Euler–Rayleigh sums for a confined well in four dimensions

A particle in four dimensions is kept in r < 1, with ∂ψ/∂n = −2ψ at r = 1. It has H = p² − λv, with ħ = 1 and v = (1 − r)². Enclose the coupling λ₁ above which it has a negative level. Also bound the next such coupling λ₂ with the same symmetry.

Bounds are rounded outwards (lower ones down, upper ones up). Gaps and percentages come from the rounded numbers as printed.

The lowest state f is radial. Here ∇²f = f″ + 3f′/r, with weight r³. The wall sets f′(1) = −2f(1). The regular solution of −∇²f = λvf is Σ(−λ)ᵏfₖ, with f₀ = 1, and each rⁿ in vfₖ puts rⁿ⁺²/((n + 2)(n + 4)) into fₖ₊₁. With cₖ = fₖ(1) + fₖ′(1)/2, Σ(−λ)ᵏcₖ is entire of order ½ and equals Π(1 − λ/λⱼ). Newton's identities give sₖ = Σλⱼ⁻ᵏ, and sₖ^(−1/k) < λ₁ < sₖ₋₁/sₖ.

Order 1:
  f₁ = r²/8 − 2r³/15 + r⁴/24
  c₁ = 1/4 − 1/3 + 1/8 = 1/24
  s₁ = c₁ = 1/24
so λ₁ ≥ 24.

Order 2:
  f₂ = r⁴/192 − 23r⁵/2100 + 13r⁶/1440 − 13r⁷/3780 + r⁸/1920
  c₂ = 1/64 − 23/600 + 13/360 − 13/840 + 1/384 = 107/201600
  s₂ = c₁s₁ − 2c₂ = 1/576 − 107/100800 = 17/25200
so λ₁ ≥ 38.5 and λ₁ ≤ 61.8.

Order 3:
  f₃ = r⁶/9216 − 359r⁷/1058400 + 3643r⁸/8064000 − 223r⁹/680400 + 1987r¹⁰/14515200 − 271r¹¹/8648640 + r¹²/322560
  c₃ = 1/2304 − 359/235200 + 3643/1612800 − 2453/1360800 + 1987/2419200 − 271/1330560 + 1/46080 = 2707/838252800
  s₃ = c₁s₂ − c₂s₁ + 3c₃ = 17/604800 − 107/4838400 + 2707/279417600 = 17527/1117670400
so λ₁ ≥ 39.95 and λ₁ ≤ 43.02.

So 39.95 ≤ λ₁ ≤ 43.02, a gap of 7.6% of λ₁ itself. Numerically (uncertified) λ₁ ≈ 40.220. On the same scale the lower bounds 24.00, 38.50 and 39.95 miss it by 40%, 4.3% and 0.67%, and the upper bounds 61.80 and 43.02 by 54% and 7.0%.

Removing the first term from s₂, which works best, gives λ₂ ≥ (17/25200 − 1/43.02²)^(−1/2) ≥ 86.2, against about 152.8 (uncertified).